Uncertainty principles compared for a three-term power-law potential in two dimensions

(a) A particle in two dimensions has H = −∇² + V with V = 9r² − 4r + 8/r² (ħ²/2m = 1). E₀ is its lowest energy with angular momentum ℓ = 1. Find which inequalities for the kinetic energy T bound E₀, and how well.
(b) As in (a), with V = 9r² − 4r + 12/r² and ℓ = 2.
(c) As in (a), with V = 9r² − 4r + 16/r² and ℓ = 3.

Bounds are rounded outwards (lower ones down, upper ones up). Gaps and percentages come from the rounded numbers as printed.

(a) Writing ψ = re^(iθ)f(r) makes f a radial function in 4 dimensions, with ∇²f = f″ + 3f′/r and weight r³.

The radial field r^q has divergence (q + 3)r^(q − 1), so Cauchy–Schwarz gives 4T⟨r^(2q)⟩ ≥ (q + 3)²⟨r^(q − 1)⟩². The power means ⟨r^k⟩^(1/k) grow with k.

Hardy, q = −1. T ≥ ⟨1/r²⟩, so H ≥ U = 9r² − 4r + 9/r², and
  r²(U − 83/6) = 9r⁴ − 4r³ − 83r²/6 + 9 = 9(r² − 2r/9 − 7/8)² + (53/36)(r − 63/53)² + 99/3392 ≥ 0
gives E₀ ≥ 83/6 > 13.833.

Coulomb, q = 0. With s = 1/⟨1/r⟩, T ≥ 9/(4s²). But ⟨r⟩ ≥ s points the wrong way for −4r, so the minimum of 9s² − 4s + 41/(4s²), about 14.96, is not shown to be a bound.

Heisenberg, q = 1. With s = √⟨r²⟩, T ≥ 4/s², while ⟨r²⟩ = s², ⟨r⟩ ≤ s and ⟨1/r²⟩ ≥ 1/s². So ⟨H⟩ ≥ F = 9s² − 4s + 12/s², and
  s²(F − 261/16) = 9s⁴ − 4s³ − 261s²/16 + 12 = s(s − 9/8)²(9s + 65/4) + (567/64)(s − 65/56)² + 1839/28672 ≥ 0
gives E₀ ≥ 261/16 > 16.312.

Upper bound. The mean energy of any trial state is at least E₀. The state f = r² e^(−a²r²/2) has ⟨rⁿ⁺²⟩/⟨rⁿ⟩ = (n + 8)/(2a²) and ⟨r⟩ = 35√π/(32a), and kinetic energy 4a²/3. So ⟨H⟩ = 4a²/3 + 36/a² − 35√π/(8a) + 8a²/3, which has a minimum near a = 1.65, and a = 5/3 gives E₀ ≤ 100/27 + 324/25 − 21√π/8 + 200/27 < 19.419.

So 16.312 ≤ E₀ ≤ 19.419, a gap of 48% of the height above the bottom of the well (6.44). Numerically (uncertified) E₀ ≈ 19.4117. On the same scale the lower bounds 13.833 and 16.312 miss it by 87% and 48%, and the upper by 0.11%.

(b) Writing ψ = r²e^(2iθ)f(r) makes f a radial function in 6 dimensions, with ∇²f = f″ + 5f′/r and weight r⁵.

The radial field r^q has divergence (q + 5)r^(q − 1), so Cauchy–Schwarz gives 4T⟨r^(2q)⟩ ≥ (q + 5)²⟨r^(q − 1)⟩².

Hardy, q = −1. T ≥ 4⟨1/r²⟩, so H ≥ U = 9r² − 4r + 16/r², and
  r²(U − 77/4) = 9r⁴ − 4r³ − 77r²/4 + 16 = 9(r² − 2r/9 − 6/5)² + (36/19)(r − 19/15)² + 37r²/3420 ≥ 0
gives E₀ ≥ 77/4 = 19.25.

Coulomb, q = 0. With s = 1/⟨1/r⟩, T ≥ 25/(4s²). But ⟨r⟩ ≥ s points the wrong way for −4r, so the minimum of 9s² − 4s + 73/(4s²), about 20.74, is not shown to be a bound.

Heisenberg, q = 1. With s = √⟨r²⟩, T ≥ 9/s², while ⟨r²⟩ = s², ⟨r⟩ ≤ s and ⟨1/r²⟩ ≥ 1/s². So ⟨H⟩ ≥ F = 9s² − 4s + 21/s², and
  s²(F − 112/5) = 9s⁴ − 4s³ − 112s²/5 + 21 = 9(s² − 2s/9 − 7/5)² + (7/3)(s − 6/5)² + s²/45 ≥ 0
gives E₀ ≥ 112/5 = 22.4.

Upper bound. The state f = r² e^(−a²r²/2) has ⟨rⁿ⁺²⟩/⟨rⁿ⟩ = (n + 10)/(2a²) and ⟨r⟩ = 315√π/(256a), and kinetic energy 2a². So ⟨H⟩ = 2a² + 45/a² − 315√π/(64a) + 3a², which has a minimum near a = 1.66, and a = 5/3 gives E₀ ≤ 50/9 + 81/5 − 189√π/64 + 25/3 < 24.8547.

So 22.4000 ≤ E₀ ≤ 24.8547, a gap of 29% of the height above the bottom of the well (8.48). Numerically (uncertified) E₀ ≈ 24.85159. On the same scale the lower bounds 19.2500 and 22.4000 miss it by 66% and 29%, and the upper by 0.037%.

(c) Writing ψ = r³e^(3iθ)f(r) makes f a radial function in 8 dimensions, with ∇²f = f″ + 7f′/r and weight r⁷.

The radial field r^q has divergence (q + 7)r^(q − 1), so Cauchy–Schwarz gives 4T⟨r^(2q)⟩ ≥ (q + 7)²⟨r^(q − 1)⟩².

Hardy, q = −1. T ≥ 9⟨1/r²⟩, so H ≥ U = 9r² − 4r + 25/r², and
  r²(U − 74/3) = 9r⁴ − 4r³ − 74r²/3 + 25 = (r − 4/3)²(9r² + 20r + 50/9) + (64/9)(r − 35/24)² ≥ 0
gives E₀ ≥ 74/3 > 24.666.

Coulomb, q = 0. With s = 1/⟨1/r⟩, T ≥ 49/(4s²). But ⟨r⟩ ≥ s points the wrong way for −4r, so the minimum of 9s² − 4s + 113/(4s²), about 26.45, is not shown to be a bound.

Heisenberg, q = 1. With s = √⟨r²⟩, T ≥ 16/s², while ⟨r²⟩ = s², ⟨r⟩ ≤ s and ⟨1/r²⟩ ≥ 1/s². So ⟨H⟩ ≥ F = 9s² − 4s + 32/s², and
  s²(F − 113/4) = 9s⁴ − 4s³ − 113s²/4 + 32 = 9(s² − 2s/9 − 7/4)² + (101/36)(s − 126/101)² + 115/1616 ≥ 0
gives E₀ ≥ 113/4 = 28.25.

Upper bound. The state f = r² e^(−a²r²/2) has ⟨rⁿ⁺²⟩/⟨rⁿ⟩ = (n + 12)/(2a²) and ⟨r⟩ = 693√π/(512a), and kinetic energy 14a²/5. So ⟨H⟩ = 14a²/5 + 54/a² − 693√π/(128a) + 16a²/5, which has a minimum near a = 1.66, and a = 5/3 gives E₀ ≤ 70/9 + 486/25 − 2079√π/640 + 80/9 < 30.349.

So 28.250 ≤ E₀ ≤ 30.349, a gap of 19% of the height above the bottom of the well (11.1). Numerically (uncertified) E₀ ≈ 30.3476. On the same scale the lower bounds 24.666 and 28.250 miss it by 51% and 19%, and the upper by 0.013%.